17 free fermions in a polyomino of 13 squares

· · · · · A
B C D E F G
H I J · · ·
K L M · · ·

A to M are unit squares. Spinless fermions fill the lowest 17 levels λₙ of the continuum −∇² in their union, which has hard walls. Bound each level and the total energy. Which level is sin πx sin πy?

Bounds are rounded outwards (lower ones down, upper ones up). Gaps and percentages come from the printed bounds.

With area 13, the Li–Yau bound on the sum is 2π×17²/13 ≥ 139.6. Cutting the region into rectangles, and freeing each side that isn't entirely wall, lowers every level. A rectangle's levels are π² times the sum of (half-waves/length)² along x and y:

piece | size | hard on | levels/π²
AG | 1×2 | right, bottom, top | (1/2)² + (1/2)² = 1/2; (1/2)² + 1 = 5/4; too high: (1/2)² + (3/2)² = 5/2
BCDHIJKLM | 3×3 | left, bottom, top | (1/6)² + (1/3)² = 5/36; (1/2)² + (1/3)² = 13/36; (1/6)² + (2/3)² = 17/36; (1/2)² + (2/3)² = 25/36; (5/6)² + (1/3)² = 29/36; (1/6)² + 1 = 37/36; (5/6)² + (2/3)² = 41/36; (1/2)² + 1 = 5/4; (7/6)² + (1/3)² = 53/36; (5/6)² + 1 = 61/36; (1/6)² + (4/3)² = 65/36; (7/6)² + (2/3)² = 65/36; too high: (1/2)² + (4/3)² = 73/36
EF | 2×1 | bottom, top | 0 + 1 = 1; (1/2)² + 1 = 5/4; 1 + 1 = 2; too high: (3/2)² + 1 = 13/4

Hard partitions raise every level:

piece | size | levels/π²
AG | 1×2 | 1 + (1/2)² = 5/4; 1 + 1 = 2; too high: 1 + (3/2)² = 13/4
BCDHIJKLM | 3×3 | (1/3)² + (1/3)² = 2/9; (1/3)² + (2/3)² = 5/9; (2/3)² + (1/3)² = 5/9; (2/3)² + (2/3)² = 8/9; (1/3)² + 1 = 10/9; 1 + (1/3)² = 10/9; (2/3)² + 1 = 13/9; 1 + (2/3)² = 13/9; (1/3)² + (4/3)² = 17/9; (4/3)² + (1/3)² = 17/9; 1 + 1 = 2; (2/3)² + (4/3)² = 20/9; (4/3)² + (2/3)² = 20/9; too high: 1 + (4/3)² = 25/9
EF | 2×1 | (1/2)² + 1 = 5/4; 1 + 1 = 2; too high: (3/2)² + 1 = 13/4

Crouzeix–Raviart levels μₙ on triangles of diameter at most h give 1/λₙ ≤ 1/μₙ + (0.1893h)² (Liu). This proves λ₁₉ ≥ 26.3, which lets the Lehmann–Goerisch method turn 18 piecewise polynomial Ritz functions into lower bounds. Level by level, there are four lower bounds and two upper ones:

n | ≥ cut | ≥ enclosing 6×4 box | ≥ Liu | ≥ Lehmann | ≤ Ritz | ≤ partitioned
1 | 1.37 | 0.89 | 2.16 | 2.1711 | 2.1712 | 2.20
2 | 3.56 | 1.71 | 5.26 | 5.3033 | 5.3034 | 5.49
3 | 4.66 | 2.74 | 5.45 | 5.4826 | 5.4827 | 5.49
4 | 4.93 | 3.08 | 8.27 | 8.3573 | 8.3574 | 8.78
5 | 6.85 | 3.56 | 9.23 | 9.3796 | 9.3798 | 10.97
6 | 7.95 | 4.93 | 10.23 | 10.3448 | 10.3449 | 10.97
7 | 9.86 | 5.00 | 10.86 | 10.9601 | 10.9603 | 12.34
8 | 10.14 | 5.82 | 11.52 | 11.6484 | 11.6486 | 12.34
9 | 11.24 | 6.64 | 13.09 | 13.2681 | 13.2682 | 14.26
10 | 12.33 | 6.85 | 14.05 | 14.2456 | 14.2458 | 14.26
11 | 12.33 | 7.47 | 15.17 | 15.3899 | 15.3900 | 18.65
12 | 12.33 | 8.01 | 17.10 | 17.3910 | 17.3913 | 18.65
13 | 14.53 | 9.32 | 18.35 | 18.6148 | 18.6160 | 19.74
14 | 16.72 | 9.93 | 18.56 | 18.8534 | 18.8543 | 19.74
15 | 17.82 | 10.14 | 19.35 | 19.7391 | 19.7393 | 19.74
16 | 17.82 | 10.48 | 20.73 | 21.1516 | 21.1529 | 21.94
17 | 19.73 | 10.96 | 21.43 | 21.8568 | 21.8595 | 21.94

Below, bracketing sums the cut and partitioned columns, and the finer Liu row and the last row sum theirs. The other rows are separate runs. Rows with a polynomial degree use Lehmann–Goerisch and Ritz, on meshes that are plain or graded towards the re-entrant corners. Liu's totals are compared with the last upper bound.

method | size | total ≥ | total ≤ | gap/upper | time
bracketing | 3 and 3 pieces | 184 | 238 | 23% | –
Liu, h = 0.50 | 292 edges | 182.1 | – | 19% | 30 ms
Liu, h = 0.13 | 4912 edges | 220.8 | – | 1.5% | 0.5 s
degree 2 | 85 functions | no bound, as Ritz value 18 is 26.96 | 242.5 | – | 4 ms
degree 3 | 205 functions | 220.9 | 225.5 | 2.0% | 20 ms
degree 3, graded | 409 functions | 221.8 | 225.1 | 1.5% | 30 ms
degree 5, graded | 1761 functions | 224.1575 | 224.1656 | 0.0036% | 90 ms

The function sin πx sin πy vanishes on every grid line, so 2π² = 19.739… is an exact level. Only the enclosure of λ₁₅ contains it, so it is that level, and simple. It has 13 nodal domains, where Courant's theorem allows 15.